Ground-state phase diagram of the Ising model on the rock-salt lattice

The infinite rock-salt lattice consists of the integer points (x, y, z), of type A where x + y + z is even and B where it is odd, with metric R² = x² + y² + z². Each site has a spin σ = ±1, and H = Σ J σᵢσⱼ, counting each pair once, with couplings labelled by symmetry class.

class | R² | example | pairs per site
1 | 1 | (0,0,0) to (1,0,0), A–B | 3
2 | 2 | (0,0,0) to (1,1,0), A–A | 3
2′ | 2 | (1,0,0) to (0,1,0), B–B | 3
3 | 3 | (0,0,0) to (1,1,1), A–B | 4

Bound the ground-state energy per site, E₀, for all real J₁, J₂, J₂′ and J₃.

With spatial averages C = ⟨σᵢσⱼ⟩, the energy per site is E = 3J₁C₁ + 3J₂C₂ + 3J₂′C₂′ + 4J₃C₃. An inequality that holds in every state of a small cluster can be averaged over all the cluster's symmetry images. That makes it a linear constraint on these moments in any configuration, periodic or not. Below, a, b, c, … are the values on a cluster's sites, in order, and brackets give the classes of their pairs.

On the right triangle a (0,0,0), b (1,1,0), c (0,0,1) [ac in class 1; ab in 2; bc in 3], ⟨(b+c−a)²⟩ = 3 − 2C₁ − 2C₂ + 2C₃ ≥ 1, as the sum is odd, so L₁ = 1 − C₁ − C₂ + C₃ ≥ 0.
On the right triangle a (0,0,0), b (1,0,0), c (1,1,1) [ab in 1; bc in 2′; ac in 3], (a−b+c)² ≥ 1 gives L₂ = 1 − C₁ − C₂′ + C₃ ≥ 0.
On the sites of L₁, (a−b+c)² ≥ 1 gives L₃ = 1 + C₁ − C₂ − C₃ ≥ 0.
On the sites of L₂, (a+b−c)² ≥ 1 gives L₄ = 1 + C₁ − C₂′ − C₃ ≥ 0.
On a (0,0,0), b (1,0,0), c (0,1,0), d (0,0,1), e (1,1,1) [ab, ac, ad in 1; bc, bd, be, cd, ce, de in 2′; ae in 3], ⟨(b+c+d+e−a)²⟩ = 5 − 6C₁ + 12C₂′ − 2C₃ ≥ 1, so L₅ = 2 − 3C₁ + 6C₂′ − C₃ ≥ 0.
On a (0,0,0), b (1,0,0), c (1,1,0), d (1,0,1), e (0,1,1) [ab, bc, bd in 1; ac, ad, ae, cd, ce, de in 2; be in 3], ⟨(a−b+c+d+e)²⟩ = 5 − 6C₁ + 12C₂ − 2C₃ ≥ 1, so L₆ = 2 − 3C₁ + 6C₂ − C₃ ≥ 0.
On the sites of L₅, ⟨(a+b+c+d+e)²⟩ = 5 + 6C₁ + 12C₂′ + 2C₃ ≥ 1, so L₇ = 2 + 3C₁ + 6C₂′ + C₃ ≥ 0.
On the sites of L₆, ⟨(a+b+c+d+e)²⟩ = 5 + 6C₁ + 12C₂ + 2C₃ ≥ 1, so L₈ = 2 + 3C₁ + 6C₂ + C₃ ≥ 0.
On a (0,0,0), b (1,0,0), c (0,1,0), d (1,1,0), e (0,0,1), f (1,0,1), g (1,1,1) [ab, ac, ae, bd, bf, cd, dg, ef, fg in 1; ad, af, df in 2; bc, be, bg, ce, cg, eg in 2′; ag, cf, de in 3], ⟨(b+c+e+g−a−d−f)²⟩ = 7 − 18C₁ + 6C₂ + 12C₂′ − 6C₃ ≥ 1, so L₉ = 1 − 3C₁ + C₂ + 2C₂′ − C₃ ≥ 0.
On a (0,0,0), b (1,0,0), c (0,1,0), d (1,1,0), e (0,0,1), f (1,0,1), g (0,1,1) [ab, ac, ae, bd, bf, cd, cg, ef, eg in 1; ad, af, ag, df, dg, fg in 2; bc, be, ce in 2′; bg, cf, de in 3], ⟨(a−b−c+d−e+f+g)²⟩ = 7 − 18C₁ + 12C₂ + 6C₂′ − 6C₃ ≥ 1, so L₁₀ = 1 − 3C₁ + 2C₂ + C₂′ − C₃ ≥ 0.
On the sites of L₉, ⟨(a+b+c+d+e+f+g)²⟩ = 7 + 18C₁ + 6C₂ + 12C₂′ + 6C₃ ≥ 1, so L₁₁ = 1 + 3C₁ + C₂ + 2C₂′ + C₃ ≥ 0.
On the sites of L₁₀, ⟨(a+b+c+d+e+f+g)²⟩ = 7 + 18C₁ + 12C₂ + 6C₂′ + 6C₃ ≥ 1, so L₁₂ = 1 + 3C₁ + 2C₂ + C₂′ + C₃ ≥ 0.

These enclose a polytope with 10 vertices. As E is linear, its least value at a vertex bounds E₀ from below.

vertex | k with Lₖ = 0 | C₁ | C₂ | C₂′ | C₃ | E
I | 1, 2, 3, 4, 9, 10 | 1 | 1 | 1 | 1 | 3J₁ + 3J₂ + 3J₂′ + 4J₃
II | 1, 2, 3, 4, 11, 12 | −1 | 1 | 1 | −1 | 3J₂ + 3J₂′ − 3J₁ − 4J₃
III | 1, 2, 5, 6, 7, 8, 9, 10, 11, 12 | 1/3 | −1/3 | −1/3 | −1 | J₁ − J₂ − J₂′ − 4J₃
IV | 1, 3, 5, 7 | 0 | 1 | −1/3 | 0 | 3J₂ − J₂′
V | 2, 4, 6, 8 | 0 | −1/3 | 1 | 0 | 3J₂′ − J₂
VI | 3, 4, 5, 6, 7, 8, 9, 10, 11, 12 | −1/3 | −1/3 | −1/3 | 1 | 4J₃ − J₁ − J₂ − J₂′
VII | 1, 3, 5, 9 | 1/2 | 1 | 0 | 1/2 | (3J₁ + 6J₂ + 4J₃)/2
VIII | 2, 4, 6, 10 | 1/2 | 0 | 1 | 1/2 | (3J₁ + 6J₂′ + 4J₃)/2
IX | 1, 3, 7, 11 | −1/2 | 1 | 0 | −1/2 | (6J₂ − 3J₁ − 4J₃)/2
X | 2, 4, 8, 12 | −1/2 | 0 | 1 | −1/2 | (6J₂′ − 3J₁ − 4J₃)/2

Periodic structures realize these:
I: σ = +1 everywhere.
II: σ = +1 on type A and σ = −1 on type B.
III: σ = −1 only where y ≡ 0 mod 2 (4-site cell).
IV: σ = −1 only at (0,0,1), with periods (1,0,1), (1,0,−1), (0,2,0) (4-site cell).
V: σ = +1 only at (0,0,0), with periods (1,0,1), (1,0,−1), (0,2,0) (4-site cell).
VI: σ = −1 only where x + z ≡ 0 mod 2 (4-site cell).
VII: σ = −1 only at (1,0,0), with periods (2,0,0), (0,2,0), (0,0,2) (8-site cell).
VIII: σ = +1 only at (0,0,0), with periods (2,0,0), (0,2,0), (0,0,2) (8-site cell).
IX: σ = −1 only at (1,0,0), (0,1,0), (0,0,1), with periods (2,0,0), (0,2,0), (0,0,2) (8-site cell).
X: σ = −1 only at (0,0,0), (1,1,0), (1,0,1), with periods (2,0,0), (0,2,0), (0,0,2) (8-site cell).

As all 10 are realized, the bound is always exact. A realized vertex is a ground state wherever no adjacent vertex (in brackets) is lower, for example:
VIII: 3J₁ + 6J₂ + 4J₃ ≥ 0 (I), J₁ + 2J₂ + 8J₂′ + 12J₃ ≤ 0 (III), 3J₁ + 2J₂ + 4J₃ ≤ 0 (V), 4J₃ ≥ 5J₁ + 2J₂ + 8J₂′ (VI).
IX: 6J₂′ ≥ 3J₁ + 4J₃ (II), 5J₁ ≥ 8J₂ + 2J₂′ + 4J₃ (III), 3J₁ + 4J₃ ≥ 2J₂′ (IV), J₁ + 12J₃ ≥ 8J₂ + 2J₂′ (VI).
X: 6J₂ ≥ 3J₁ + 4J₃ (II), 5J₁ ≥ 2J₂ + 8J₂′ + 4J₃ (III), 3J₁ + 4J₃ ≥ 2J₂ (V), J₁ + 12J₃ ≥ 2J₂ + 8J₂′ (VI).

The last table starts from the box in which each moment has its own range, and admits the Lₖ by cluster size. It counts the region's vertices and those that a structure realizes. The searches whose results were kept took 0.1 s, with candidate clusters and inequalities already listed.

inequalities | vertices | realized | relative volume
none | 16 | 2 | 16.2
up to 3 sites | 10 | 2 | 8.10
up to 5 sites | 14 | 6 | 1.44
up to 7 sites | 10 | 10 | 1.00